Moment hierarchy for the mixed-field Ising antiferromagnet on the doubled body-centred cubic lattice, J = (1, 1), g = 4, h = 3.5

Spins 1/2 with Pauli matrices X, Y, Z sit on the infinite doubled body-centred cubic lattice (two copies, or layers, joined site by site). Its 3D cell has two sites (A1, A2), and A1(1,0,0) is A1 shifted by (1,0,0) cells. Each cell's nine bonds form two symmetry classes:
class 1, J₁ = 1: A1–A1(1,0,0), A1–A1(0,1,0), A1–A1(0,0,1), A1–A1(1,1,1), A2–A2(1,0,0), A2–A2(0,1,0), A2–A2(0,0,1), A2–A2(1,1,1) (in a layer, making separate nets)
class 2, J₂ = 1: A1–A2 (rungs, making dimers)
H = Σ J ZᵢZⱼ − h Σ Xᵢ − g Σ Zᵢ counts each bond once, with g = 4 and h = 3.5. Bound the ground-state energy per site, e.

Bounds and proved ranges are rounded outwards (lower ends down, upper ends up). Gaps and percentages come from the printed numbers.

Let z₁, z₂ be the means of ⟨ZZ⟩ over each class, x that of ⟨X⟩ over the sites and m that of ⟨Z⟩ over the sites. Then e = 4z₁ + 0.5 z₂ − 3.5 x − 4m. Squares give a first bound. Products are symmetrized, so that anticommuting strings cancel, and a string outside H is bounded by ±1.
Call A1 site 0 and A1(1,0,0), A1(−1,0,0), A1(0,1,0), A1(0,−1,0), A1(0,0,1), A1(0,0,−1), A1(1,1,1), A1(−1,−1,−1), A2 sites 1 to 9, with T₁ = Z₀Z₁+Z₀Z₂+Z₀Z₃+Z₀Z₄+Z₀Z₅+Z₀Z₆+Z₀Z₇+Z₀Z₈, T₂ = Z₀Z₉, T₃ = X₀ and T₄ = Z₀. For V = −1.64 − 0.14 T₁ − 0.15 T₂ + T₃ + 0.64 T₄,
  0 ≤ V² = 2.6896 + 0.4592 T₁ + 0.492 T₂ − 3.28 T₃ − 2.0992 T₄ + 0.0196 T₁² + 0.042 T₁T₂ − 0.28 T₁T₃ − 0.1792 T₁T₄ + 0.0225 T₂² − 0.3 T₂T₃ − 0.192 T₂T₄ + T₃² + 1.28 T₃T₄ + 0.4096 T₄².
On average T₁ = 8z₁, T₂ = z₂, T₃ = x, T₄ = m, T₁² ≤ 64, T₁T₂ ≤ 8, T₁T₃ = 0, T₁T₄ = 8m, T₂² = 1, T₂T₃ = 0, T₂T₄ = m, T₃² = 1, T₃T₄ = 0 and T₄² = 1, so 3.6736 z₁ + 0.492 z₂ − 3.28 x − 3.7248 m ≥ −5.7121.
Multiplying by 1.067 gives e ≥ −6.09482 + R, with the remainder R = 0.08027 z₁ − 0.02497 z₂ − 0.00024 x − 0.02564 m (rounded away from zero). Since z₁ ≥ −1, z₂ ≤ 1, x ≤ 1 and m ≤ 1, R ≥ −0.13112. So e ≥ −6.2260.

Any state bounds e from above. These repeat a unit along the given cell vectors, perhaps with commuting or disjoint gates on top, so that interval arithmetic can evaluate them on the infinite lattice.
optimized unit | repeated by | e ≤
four unentangled spins | (1,1,0) (1,0,1) (0,1,1) | −5.3171
four spins with 18 commuting gates exp(−iθSᶻSᶻ), one a bond, in local axes | (1,1,0) (1,0,1) (0,1,1) | −5.3219
one 16-site cluster | (2,2,2) (1,0,−1) (0,2,0) | −5.3194
one 16-site cluster joined by four 4-site gates | (2,2,2) (1,0,−1) (0,2,0) | −5.3205

The matrix ⟨P†Q⟩ over any list of operators is positive semidefinite in every state. A ground state averaged over symmetries keeps its energy, so entries can be equated under translations and 96 point operations, and many vanish or coincide by spin symmetries and time reversal. Optimizing over the remaining entries, or moments, is a semidefinite program, whose dual certificate is verified in interval arithmetic. The list is centred on A1, with 1 included, and reach is the sum of an operator's sites' distances from the centre, in bonds. For example, with A1, A1(1,0,0), A2, A1(−1,0,0) as sites 0 to 3, the matrix's real part includes
P \ Q | Z₀ | Z₁ | Z₂ | Z₃ | iY₀
Z₀ | 1 | z₁ | z₂ | z₁ | x
Z₁ | z₁ | 1 | ⟨Z₁Z₂⟩ | ⟨Z₁Z₃⟩ | 0
Z₂ | z₂ | ⟨Z₁Z₂⟩ | 1 | ⟨Z₁Z₂⟩ | 0
Z₃ | z₁ | ⟨Z₁Z₃⟩ | ⟨Z₁Z₂⟩ | 1 | 0
iY₀ | x | 0 | 0 | 0 | 1

rung | operators added (how many) | moments | e ≥ | relative gap to −5.3219 | uncertified z₁, z₂, x, m | seconds
1 | X, Y, Z to reach 1 (30); H's own bond strings to reach 1 (9) | 35 | −5.4236 | 1.9% | −0.73, −0.73, 0.50, 0.10 | <0.1
2 | X, Y, Z to reach 2 (132) | 119 | −5.3729 | 0.96% | −0.74, −0.74, 0.48, 0.09 | 0.3
3 | other Pauli strings on bonds to reach 1 (72) | 298 | −5.3336 | 0.22% | −0.75, −0.75, 0.47, 0.08 | 0.6
4 | X, Y, Z to reach 3 (378) | 676 | −5.3290 | 0.13% | −0.75, −0.75, 0.46, 0.08 | 7

Starting from rung 3's −5.3336, each group of operators is either dropped or extended by one shell, and the extensions' gains were used to choose rung 4:
operators | e ≥ if dropped | next reach (how many) | moments | e ≥ if extended
X, Y, Z | −5.3641 | 3 (378) | 676 | −5.3290
H's own bond strings | −5.3340 | 3 (81) | 477 | −5.3333
other Pauli strings on bonds | −5.3729 | not run | – | –
Dropping other Pauli strings on bonds costs most, 0.0393 or 336% of that rung's gap. Of the extensions that were run, that of X, Y, Z gains most, 0.0046 or 39% of that rung's gap.

Rung 4 raises the −6.2260 worked out above to −5.3290, with a separate certificate that isn't printed. So −5.3290 ≤ e ≤ −5.3219, which is 0.0048 to 0.0119 below the unentangled state's −5.3171. Minimizing and maximizing a mean under rung 3 and e ≤ −5.3219 bounds it too.
symmetry-averaged mean | rung 4, uncertified | best trial state | proved range
z₁ | −0.751 | −0.755 | −0.805 to −0.685
z₂ | −0.750 | −0.755 | −0.806 to −0.682
x | 0.464 | 0.458 | not run
m | 0.082 | 0.081 | 0.055 to 0.113
ZZ on A1–A1(1,1,0) (2 steps) | 0.762 | not run | 0.702 to 0.814
ZZ on A1–A2(1,0,0) (2 steps) | 0.760 | not run | 0.699 to 0.813
ZZ on A1–A2(1,1,0) (3 steps) | −0.746 | not run | −0.806 to −0.672
ZZ on A1–A1(2,1,0) (3 steps) | −0.745 | not run | not run

At other values of h, rung 3 and a state with commuting gates, its repeating unit and angles chosen afresh for each row, give these bounds, beside the rung's uncertified means:
h | e ≥ | e ≤ | relative gap | z₁ | z₂ | x | m | ZZ on A1–A1(1,1,0)
0.5 | −4.5174 | −4.5172 | 0.0044% | −0.99 | −0.99 | 0.07 | 0.002 | 0.99
1.5 | −4.6560 | −4.6546 | 0.030% | −0.95 | −0.95 | 0.21 | 0.02 | 0.95
2.5 | −4.9299 | −4.9249 | 0.10% | −0.86 | −0.86 | 0.34 | 0.05 | 0.87
4.5 | −5.8620 | −5.8402 | 0.37% | −0.61 | −0.61 | 0.59 | 0.12 | 0.63
5.5 | −6.5112 | −6.4771 | 0.53% | −0.44 | −0.44 | 0.71 | 0.16 | 0.48
7.5 | −8.1526 | −8.1090 | 0.54% | −0.09 | −0.09 | 0.92 | 0.21 | 0.15